A four-state model of the F–Kr midpoint density in krypton difluoride, bounded by hand

Krypton difluoride, KrF₂, is linear, in the order F–Kr–F along z. It has F–Kr = 1.91 Å. Take the Coulomb Hamiltonian Ĥ of 10 electrons (44 more are frozen) in 8 orbitals: 2πg⁴ 4πu⁴ 8σg² of Hartree–Fock (RHF) in cc-pVDZ, and the span of their 3 most occupied MP2 natural virtuals. A is the F–Kr midpoint density, the density of all electrons halfway between those nuclei, averaged over the 2 such bonds (in a₀⁻³).

Keep only the RHF determinant Φ and the normalized parts 8σg² → 6σu² of ĤΦ, 4πu 8σg → 6σu 3πg of ĤΦ and 2πg² → 3πg² of ĤΦ. In that order, rounding defines a finite model. With rows separated by semicolons, the energy above Φ's, in 0.01 Eh, is
H = [0, 18, 22, 17; 18, 76, 21, 0; 22, 21, 211, 0; 17, 0, 0, 326],
and A = 0.122921 + 0.0001B, with
B = [0, 0, 0, 0; 0, 78, 0, 0; 0, 0, 39, 0; 0, 0, 0, 0].
Enclose ⟨B⟩ in the lowest eigenvector ψ of H, whose eigenvalue is E₀. Bounds are rounded outwards.

The bounds on s² and 2sΔ, and the second proof's energy U, are rounded up before they are used. Widths and the percentage come from the printed numbers.

Without its first row and column, H has Gershgorin discs that start at 76 − 21 = 55, 211 − 21 = 190 and 326. By interlacing, its second eigenvalue is at least β = 55. The discs of B give 0 ≤ B ≤ 78. A trial vector with mean energy U and variance σ² is within an angle of ψ whose sine s obeys s² ≤ σ²/(σ² + (β − U)²). If B has mean b and variance Δ² in it, splitting ψ along and across it gives b − 2sΔ − s²(b − 0) ≤ ⟨B⟩ ≤ b + 2sΔ + s²(78 − b).

Φ itself has U = b = 0, σ² = 18² + 22² + 17² = 1097 and Δ² = 0. So s² ≤ 1097/(1097 + 55²) ≈ 0.267, 2sΔ ≤ 0, and ⟨B⟩ lies in [0, 21].

First-order perturbation theory gives (1, −18/76, −22/211, −17/326), and 20 times that rounds to v = (20, −5, −2, −1). Then v·v = 430, Hv = (−151, −62, −87, 14) and Bv = (0, −390, −78, 0), so U = −2550/430 ≈ −5.9302, σ² = 34410/430 − U² ≈ 44.856, b = 2106/430 ≈ 4.898 and Δ² = 158184/430 − b² ≈ 343.9. So s² ≤ 44.856/(44.856 + 60.93²) ≈ 0.0120, 2sΔ ≤ 4.07, and ⟨B⟩ lies in [0.7, 9.9].

Correcting each entry but the first by its residual over H_ii − U gives (20, −5 + 91.7/81.9, −2 + 98.9/216.9, −1 − 8.1/331.9), and 5 times that rounds to v = (100, −19, −8, −5). Then v·v = 10450, Hv = (−603, 188, 113, 70) and Bv = (0, −1482, −312, 0), so U = −65126/10450 ≈ −6.23215, σ² = 416622/10450 − U² ≈ 1.0284, b = 30654/10450 ≈ 2.933 and Δ² = 2293668/10450 − b² ≈ 210.9. So s² ≤ 1.0284/(1.0284 + 61.232²) ≈ 0.000275, 2sΔ ≤ 0.482, and ⟨B⟩ lies in [2.45, 3.44].

A second proof needs no gap. If H + λB − L is positive, its mean in ψ gives λ⟨B⟩ ≥ L − E₀ ≥ L − U, with U = −6.2321 from the last v. Each L is just under the lowest eigenvalue of H + λB, found numerically, at the best of 12 round λ of each sign. For λ = 0.05 and L = −6.0871 that matrix is [6.0871, 18, 22, 17; 18, 85.9871, 21, 0; 22, 21, 219.0371, 0; 17, 0, 0, 332.0871]. Eliminating from the last row up, exactly but shown rounded, leaves [5.21685, 18, 22; 18, 85.9871, 21; 22, 21, 219.0371], then [3.00718, 15.89077; 15.89077, 83.97374], and finally 3.00718 − 15.89077²/83.97374 ≈ 9×10⁻⁵. All pivots are positive, so ⟨B⟩ ≥ (−6.0871 + 6.2321)/0.05 = 2.9.

For λ = −0.05 and L = −6.4041 that matrix is [6.4041, 18, 22, 17; 18, 78.5041, 21, 0; 22, 21, 215.4541, 0; 17, 0, 0, 332.4041]. Eliminating from the last row up, exactly but shown rounded, leaves [5.53468, 18, 22; 18, 78.5041, 21; 22, 21, 215.4541], then [3.28826, 15.85569; 15.85569, 76.45726], and finally 3.28826 − 15.85569²/76.45726 ≈ 0.0001. All pivots are positive, so ⟨B⟩ ≤ (−6.4041 + 6.2321)/(−0.05) = 3.44.

The second proof's interval is 1.8 times narrower than the first proof's best. Together they put ⟨B⟩ in [2.9, 3.44], and this model's ⟨A⟩ in [0.123211, 0.123265] a₀⁻³. Diagonalization (uncertified) gives E₀ = −6.2391, a second eigenvalue of 75.4 against β = 55, and ⟨B⟩ = 3.164, of whose size the width is 17%. With all ¹Ag states of these orbitals, ⟨A⟩ would be 0.12327; the bounds cover neither the truncation nor the rounding.